Exactly solvable pieces for the spin-1 Heisenberg model on a bond-depleted face-centred cubic lattice, J = (1, 1/4, 1/2, 1)

Spins 1 sit on an infinite face-centred cubic lattice with 1/6 of its bonds removed. Its 3D cell has four sites (A1 to A4), and A2(1,0,0) is A2 shifted by (1,0,0) cells. Each cell's 20 bonds form four symmetry classes:
class 1, J₁ = 1: A1–A2, A1–A2(1,0,0), A1–A2(0,−1,0), A1–A2(1,−1,0), A3–A4, A3–A4(−1,0,0), A3–A4(0,1,0), A3–A4(−1,1,0) (making sheets)
class 2, J₂ = 1/4: A1–A3(0,−1,−1), A1–A3(1,−1,−1), A2–A4, A2–A4(−1,0,0) (making chains)
class 3, J₃ = 1/2: A1–A1(1,0,0), A2–A2(1,0,0), A3–A3(1,0,0), A4–A4(1,0,0) (making chains)
class 4, J₄ = 1: A1–A4, A1–A4(0,0,−1), A2–A3, A2–A3(0,0,−1) (making chains)
H = Σ J Sᵢ·Sⱼ counts each bond once, with ħ = 1. Bound the ground-state energy per site, e.

Decimal bounds are rounded outwards (lower ones down, upper ones up). Gaps and percentages come from the printed numbers.

Let cₖ be the mean of ⟨S·S⟩ over class k. The classes have 2, 1, 1 and 1 bonds per site, so e = 2c₁ + (1/4)c₂ + (1/2)c₃ + c₄. An operator inequality on a small piece, averaged over its symmetry copies, constrains c₁, c₂, c₃ and c₄ in any state. Minimizing e under such constraints gives a lower bound. A piece's sites are numbered as listed, and a sum of spins shares its letter with its quantum number.

Single bonds allow −2 ≤ c₁, c₂, c₃, c₄ ≤ 1, so e ≥ −15/2, with the optimum c = (−2, −2, −2, −2).

Stars.
(a) On the six-arm star {A1, A2, A4, A2(1,0,0), A2(0,−1,0), A4(0,0,−1), A2(1,−1,0)}, K = S₂+…+S₇ and T = S₁+K give S₁·K = (1/2)T(T+1) − (1/2)K(K+1) − 1, with minimum −7 at (K, T) = (6, 5) (next −6 at (5, 4), then −5 at (4, 3)). Its bonds 1–2, 1–4, 1–5, 1–7 (class 1) and 1–3, 1–6 (class 4) give 4c₁ + 2c₄ ≥ −7, which the last optimum's −12 violates.
(b) On the eight-arm star {A1, A2, A4, A1(1,0,0), A1(−1,0,0), A2(1,0,0), A2(0,−1,0), A4(0,0,−1), A2(1,−1,0)}, K = S₂+…+S₉ and T = S₁+K give S₁·K = (1/2)T(T+1) − (1/2)K(K+1) − 1, with minimum −9 at (K, T) = (8, 7) (next −8 at (7, 6), then −7 at (6, 5)). Its bonds 1–2, 1–6, 1–7, 1–9 (class 1), 1–4, 1–5 (class 3) and 1–3, 1–8 (class 4) give 4c₁ + 2c₃ + 2c₄ ≥ −9, which the last optimum's −16 violates.
(c) The eight-arm star {A1, A2, A4, A2(1,0,0), A2(0,−1,0), A4(0,0,−1), A2(1,−1,0), A3(0,−1,−1), A3(1,−1,−1)} has the levels of (b). Its bonds 1–2, 1–4, 1–5, 1–7 (class 1), 1–8, 1–9 (class 2) and 1–3, 1–6 (class 4) give 4c₁ + 2c₂ + 2c₄ ≥ −9, which the last optimum's −16 violates.
By (a), (b) and (c), e = (1/8)(4c₁ + 2c₄) + (1/4)(4c₁ + 2c₃ + 2c₄) + (1/8)(4c₁ + 2c₂ + 2c₄) ≥ −7/8 − 9/4 − 9/8 = −17/4, now at c = (−1, −1, −1, −3/2).

Simplices.
(d) On the tetrahedron {A1, A2, A4, A2(1,0,0)}, T = S₁+S₂+S₃+S₄ gives S₁·S₂ + S₁·S₃ + S₁·S₄ + S₂·S₃ + S₂·S₄ + S₃·S₄ = (1/2)T(T+1) − 4, with minimum −4 at T = 0 (next −3 at 1, then −1 at 2). Its bonds 1–2, 1–4 (class 1), 2–3, 3–4 (class 2), 2–4 (class 3) and 1–3 (class 4) give 2c₁ + 2c₂ + c₃ + c₄ ≥ −4, which the last optimum's −13/2 violates.
By (a), (b) and (d), e = (1/4)(4c₁ + 2c₄) + (3/16)(4c₁ + 2c₃ + 2c₄) + (1/8)(2c₁ + 2c₂ + c₃ + c₄) ≥ −7/4 − 27/16 − 1/2 = −63/16, now at c = (−1, 1/4, −1, −3/2).

Complete multipartite pieces gain nothing, as c = (−1, 1/4, −1, −3/2) still satisfies all 12 inequalities kept for these pieces, which aren't listed here.

Pieces with weighted inner bonds.
(e) On the 5-site piece {A1, A4, A4(0,0,−1), A2, A1(−1,0,0)}, K = S₄+S₅, L = S₂+S₃+K and T = S₁+L give 2S₁·L + S₄·S₅ = T(T+1) − L(L+1) + (1/2)K(K+1) − 4, with minimum −9 at (K, L, T) = (1, 3, 2) and (2, 4, 3) (next −8 at (0, 2, 1)). Its bonds 1–4, 4–5 (class 1), 1–5 (class 3) and 1–2, 1–3 (class 4), counted with their weights, give 3c₁ + 2c₃ + 4c₄ ≥ −9, which the last optimum's −11 violates.
(f) On the 7-site piece {A1, A4, A4(0,0,−1), A2, A2(1,0,0), A2(0,−1,0), A2(1,−1,0)}, K = S₄+S₅, L = S₆+S₇, M = S₂+S₃+K+L and T = S₁+M give 2S₁·M + S₆·S₇ + S₄·S₅ = T(T+1) − M(M+1) + (1/2)L(L+1) + (1/2)K(K+1) − 6, with minimum −12 at (K, L, M, T) = (1, 1, 4, 3), (1, 2, 5, 4) and (2, 2, 6, 5) (next −11 at (0, 1, 3, 2) and (0, 2, 4, 3)), up to swapping like groups of sites. Its bonds 1–4, 1–5, 1–6, 1–7 (class 1), 4–5, 6–7 (class 3) and 1–2, 1–3 (class 4), counted with their weights, give 8c₁ + 2c₃ + 4c₄ ≥ −12, which the last optimum's −16 violates.
(g) On the 7-site piece {A1, A4(0,0,−1), A2(0,−1,0), A2(1,−1,0), A2, A4, A2(1,0,0)}, K = S₃+S₄, L = S₅+S₆+S₇, M = S₂+K+L and T = S₁+M give 6S₁·M + 2(S₅·S₆ + S₅·S₇ + S₆·S₇) + 3S₃·S₄ = 3T(T+1) − 3M(M+1) + L(L+1) + (3/2)K(K+1) − 18, with minimum −33 at (K, L, M, T) = (1, 2, 4, 3), (1, 3, 5, 4), (2, 2, 5, 4) and (2, 3, 6, 5) (next −31 at (1, 1, 3, 2) and (2, 1, 4, 3)). Its bonds 1–3, 1–4, 1–5, 1–7 (class 1), 5–6, 6–7 (class 2), 3–4, 5–7 (class 3) and 1–2, 1–6 (class 4), counted with their weights, give 24c₁ + 4c₂ + 5c₃ + 12c₄ ≥ −33, which the last optimum's −46 violates.
(h) On the 9-site piece {A1, A4, A4(0,0,−1), A2, A1(−1,0,0), A1(1,0,0), A2(1,0,0), A2(0,−1,0), A2(1,−1,0)}, K = S₄+S₅, L = S₆+S₇, M = S₈+S₉, N = S₂+S₃+K+L+M and T = S₁+N give 2S₁·N + S₈·S₉ + S₆·S₇ + S₄·S₅ = T(T+1) − N(N+1) + (1/2)M(M+1) + (1/2)L(L+1) + (1/2)K(K+1) − 8, with minimum −15 at (K, L, M, N, T) = (1, 1, 1, 5, 4), (1, 1, 2, 6, 5), (1, 2, 2, 7, 6) and (2, 2, 2, 8, 7) (next −14), up to swapping like groups of sites. Its six class-1, three class-3 and two class-4 bonds, counted with their weights, give 10c₁ + 5c₃ + 4c₄ ≥ −15, which the last optimum's −21 violates.
By (e), (f), (g) and (h), e = (1/120)(3c₁ + 2c₃ + 4c₄) + (1/30)(8c₁ + 2c₃ + 4c₄) + (1/16)(24c₁ + 4c₂ + 5c₃ + 12c₄) + (1/48)(10c₁ + 5c₃ + 4c₄) ≥ −3/40 − 2/5 − 33/16 − 5/16 = −57/20, now at c = (−3/5, 3/5, −3/5, −3/2).

Trial states give upper bounds.
Point the spins in a plane, with A1 at 0°, A2 at 150°, A3 at 330°, A4 at 180°, and turn them by 60°, 0° and 0° per cell along the three axes. Then c₁ = cos 150°, c₂ = cos 30°, c₃ = cos 60° and c₄ = cos 180°, so e ≤ −2.2655.
Put A2 and A4 down and A1 and A3 up in every cell. Then 8 of 8, 0 of 4, 0 of 4 and 4 of 4 bonds are antiparallel, so c = (−1, 1, 1, −1) and e ≤ −9/4 = −2.25.
On each antiparallel bond, with i up and j down, now apply exp(−2iθ SˣᵢSʸⱼ), and write s = sin θ, u = cos θ. These gates commute, and a partner of spin S shortens a site's mean spin by u^(2S). Summing 2S over a site's partners gives m = 12. With g = uᵐ⁻¹, a gated bond's ⟨S·S⟩ is multiplied by gᵢgⱼ + s(gᵢ + gⱼ), and any other's by u^(2S) for each partner that its ends don't share:
  c₁ = −u²² − 2su¹¹
  c₂ = u¹⁶
  c₃ = u¹⁶
  c₄ = −u²² − 2su¹¹
At s = 0.1, c ≈ (−1.08458, 0.92274, 0.92274, −1.08458) and e ≤ −2.5616.

Each row keeps the pieces above it, except in the last column. Gaps run from the exact fractions above to the −2.5616 of the gated state, relative to its magnitude.
pieces added | inequalities kept for these pieces (the strongest for each left side) | e ≥ | gap | e ≥ from these and single bonds
single bonds | 8 | −7.5000 | 193% | −7.5000
stars | 43 | −4.2500 | 66% | −4.2500
simplices | 4 | −3.9375 | 54% | −5.2500
complete multipartite pieces | 12 | −3.9375 | 54% | −5.3750
pieces with weighted inner bonds | 691 | −2.8500 | 11% | −2.8500
The last column also rests on:
  c₁ + c₂ + c₄ ≥ −3, from equal weights on the triangle {A1, A2, A4}
  2c₁ + c₃ ≥ −3, from equal weights on the triangle {A1, A2, A2(1,0,0)}
  2c₁ + 2c₄ ≥ −6, from equal weights on the square {A1, A3, A2, A4} (opposite corners first)
  4c₁ ≥ −6, from equal weights on the square {A1, A1(1,0,0), A2(1,0,0), A2(1,−1,0)} (opposite corners first)
  2c₁ + c₂ + 2c₃ + c₄ ≥ −8, from equal weights on the complete bipartite graph of 2 + 3 sites {A1, A2, A4, A1(−1,0,0), A2(1,0,0)}
  for simplices, e = (3/4)c₁ + (3/4)c₄ + (1/4)(c₁ + c₂ + c₄) + (1/2)(2c₁ + c₃) ≥ −3/2 − 3/2 − 3/4 − 3/2 = −21/4
  for complete multipartite pieces, e = (3/8)(2c₁ + 2c₄) + (3/16)(4c₁) + (1/4)(2c₁ + c₂ + 2c₃ + c₄) ≥ −9/4 − 9/8 − 2 = −43/8
Of the inequalities kept in all rows together, 737 aren't printed above, as no bound in the table needs them.

So −2.8500 ≤ e ≤ −2.5616. The gated state leaves slack 3.2534 in (e), 0.8305 in (f), 2.2598 in (g) and 4.4296 in (h). Multiplied by 1/120, 1/30, 1/16 and 1/48, that is 9%, 10%, 49% and 32% of the gap of 0.2884. With e ≤ −2.5616, single bonds and the lettered inequalities force c₁ ≤ −0.104; c₂ ≥ −1.108; c₃ ≥ −1.590.